Exactly solvable pieces for the spin-1 Heisenberg model on the triangle-decorated square lattice, J = (1/2, 1)

Spins 1 sit on the infinite square lattice with an extra site joined to both ends of every bond. Its 2D cell has three sites (A, B1, B2), and A(1,0) is A shifted by (1,0) cells. Each cell's six bonds form two symmetry classes:
class 1, J₁ = 1/2: A–A(1,0), A–A(0,1) (original bonds, making a connected net)
class 2, J₂ = 1: A–B1, A–B1(0,1), A–B2, A–B2(1,0) (making a connected net)
H = Σ J Sᵢ·Sⱼ counts each bond once, with ħ = 1. Bound the ground-state energy per site, e.

Decimal bounds are rounded outwards (lower ones down, upper ones up). Gaps and percentages come from the printed numbers.

Let cₖ be the mean of ⟨S·S⟩ over class k. The classes have 2/3 and 4/3 bonds per site, so e = (1/3)c₁ + (4/3)c₂. An operator inequality on a small piece, averaged over its symmetry copies, constrains c₁ and c₂ in any state. Minimizing e under such constraints gives a lower bound. A piece's sites are numbered as listed, and a sum of spins shares its letter with its quantum number.

Single bonds allow −2 ≤ c₁, c₂ ≤ 1, so e ≥ −10/3, with the optimum c = (−2, −2).

Stars.
(a) On the four-arm star {A, B1, B2, B1(0,1), B2(1,0)}, K = S₂+S₃+S₄+S₅ and T = S₁+K give S₁·K = (1/2)T(T+1) − (1/2)K(K+1) − 1, with minimum −5 at (K, T) = (4, 3) (next −4 at (3, 2), then −3 at (2, 1)). Its four bonds of class 2 give 4c₂ ≥ −5, which the last optimum's −8 violates.
(b) On the eight-arm star {A, B1, B2, A(1,0), A(−1,0), A(0,1), A(0,−1), B1(0,1), B2(1,0)}, K = S₂+…+S₉ and T = S₁+K give S₁·K = (1/2)T(T+1) − (1/2)K(K+1) − 1, with minimum −9 at (K, T) = (8, 7) (next −8 at (7, 6), then −7 at (6, 5)). Its bonds 1–4, 1–5, 1–6, 1–7 (class 1) and 1–2, 1–3, 1–8, 1–9 (class 2) give 4c₁ + 4c₂ ≥ −9, which the last optimum's −16 violates.
By (a) and (b), e = (1/4)(4c₂) + (1/12)(4c₁ + 4c₂) ≥ −5/4 − 3/4 = −2, now at c = (−1, −5/4).

Simplices.
(c) On the triangle {A, B1, A(0,−1)}, T = S₁+S₂+S₃ gives S₁·S₂ + S₁·S₃ + S₂·S₃ = (1/2)T(T+1) − 3, with minimum −3 at T = 0 (next −2 at 1, then 0 at 2). Its bonds 1–3 (class 1) and 1–2, 2–3 (class 2) give c₁ + 2c₂ ≥ −3, which the last optimum's −7/2 violates.
By (a) and (c), e = (1/6)(4c₂) + (1/3)(c₁ + 2c₂) ≥ −5/6 − 1 = −11/6, now at c = (−1/2, −5/4).

Complete multipartite pieces.
(d) On the square {A, A(1,1), A(1,0), A(0,1)} (opposite corners first), K = S₁+S₂, L = S₃+S₄ and T = K+L give K·L = (1/2)T(T+1) − (1/2)L(L+1) − (1/2)K(K+1), with minimum −6 at (K, L, T) = (2, 2, 0) (next −5 at (2, 2, 1)). Its four bonds of class 1 give 4c₁ ≥ −6, which the last optimum's −2 satisfies.
They gain nothing, as c = (−1/2, −5/4) still satisfies the one inequality kept for these pieces.

Pieces with weighted inner bonds.
(e) On the four-triangle windmill {A, B1, A(0,−1), B2, A(−1,0), A(1,0), B2(1,0), A(0,1), B1(0,1)}, K = S₂+S₃, L = S₄+S₅, M = S₆+S₇, N = S₈+S₉, P = K+L+M+N and T = S₁+P give S₁·P + S₈·S₉ + S₆·S₇ + S₄·S₅ + S₂·S₃ = (1/2)T(T+1) − (1/2)P(P+1) + (1/2)N(N+1) + (1/2)M(M+1) + (1/2)L(L+1) + (1/2)K(K+1) − 9, with minimum −9 at (K, L, M, N, P, T) = (0, 0, 0, 1, 1, 0), (0, 0, 1, 1, 2, 1), (0, 1, 1, 1, 3, 2) and (1, 1, 1, 1, 4, 3) (next −8), up to swapping like groups of sites. Its four class-1 and eight class-2 bonds give 4c₁ + 8c₂ ≥ −9, which the last optimum's −12 violates.
By (a) and (e), e = (1/6)(4c₂) + (1/12)(4c₁ + 8c₂) ≥ −5/6 − 3/4 = −19/12, now at c = (1/4, −5/4).

Trial states give upper bounds.
Put B1 and B2 down and A up in every cell. Then 0 of 2 and 4 of 4 bonds are antiparallel, so c = (1, −1) and e ≤ −1.
On each antiparallel bond, with i up and j down, now apply exp(−2iθ SˣᵢSʸⱼ), and write s = sin θ, u = cos θ. These gates commute, and a partner of spin S shortens a site's mean spin by u^(2S). Summing 2S over a site's partners gives m = 8 (A) and 4 (B1, B2). With g = uᵐ⁻¹, a gated bond's ⟨S·S⟩ is multiplied by gᵢgⱼ + s(gᵢ + gⱼ), and any other's by u^(2S) for each partner that its ends don't share:
  c₁ = u¹²
  c₂ = −u¹⁰ − su³ − su⁷
At s = 0.22, c ≈ (0.74255, −1.16947) and e ≤ −1.3117.
Or isolate the two-arm star {A, B1, B2}, repeated in every cell. Rotation-averaged ground states make all other bonds vanish. On {A, B1, B2}, K = S₂+S₃ and T = S₁+K give S₁·K = (1/2)T(T+1) − (1/2)K(K+1) − 1, with minimum −3 at (K, T) = (2, 1). So e ≤ (−3)/3 = −1.

Each row keeps the pieces above it, except in the last column. Gaps run from the exact fractions above to the −1.3117 of the gated state, relative to its magnitude.
pieces added | inequalities kept for these pieces (the strongest for each left side) | e ≥ | gap | e ≥ from these and single bonds
single bonds | 4 | −3.3334 | 154% | −3.3334
stars | 7 | −2.0000 | 52% | −2.0000
simplices | 1 | −1.8334 | 40% | −2.3334
complete multipartite pieces | 1 | −1.8334 | 40% | −3.1667
pieces with weighted inner bonds | 22 | −1.5834 | 21% | −1.6667
The last column also rests on:
  c₁ + 4c₂ ≥ −5, from weights 2 (1–2, 1–3) and 1 (2–3) on the triangle {B1, A, A(0,−1)}
  for simplices, e = (2/3)c₂ + (1/3)(c₁ + 2c₂) ≥ −4/3 − 1 = −7/3
  for complete multipartite pieces, e = (4/3)c₂ + (1/12)(4c₁) ≥ −8/3 − 1/2 = −19/6
  for pieces with weighted inner bonds, e = (1/3)(c₁ + 4c₂) ≥ −5/3
Of the inequalities kept in all rows together, 25 aren't printed above, as no bound in the table needs them.

So −1.5834 ≤ e ≤ −1.3117. The gated state leaves slack 0.3221 in (a) and 2.6144 in (e). Multiplied by 1/6 and 1/12, that is 20% and 80% of the gap of 0.2717. With e ≤ −1.3117, single bonds and the lettered inequalities force c₁ ≥ −0.565; −1.250 ≤ c₂ ≤ −0.842.

Varying J₁ alone also uses:
  4c₁ ≥ −5, from equal weights on the four-arm star {A, A(1,0), A(−1,0), A(0,1), A(0,−1)}
  8c₁ + 12c₂ ≥ −14, from weights 2 (1–2, 1–3, 1–4, 1–5, 1–6, 1–7, 1–8, 1–9) and 1 (2–3, 4–5, 6–7, 8–9) on the four-triangle windmill {A, B1, A(0,−1), B2, A(−1,0), A(1,0), B2(1,0), A(0,1), B1(0,1)}
The bound is then a broken line:
J₁ | optimal c | e ≥
0 to 1 | (1/4, −5/4) | −5/3 + (1/6)J₁
1 to 4/3 | (−1/4, −1) | −4/3 − (1/6)J₁
4/3 to 2 | (−5/4, −1/3) | −4/9 − (5/6)J₁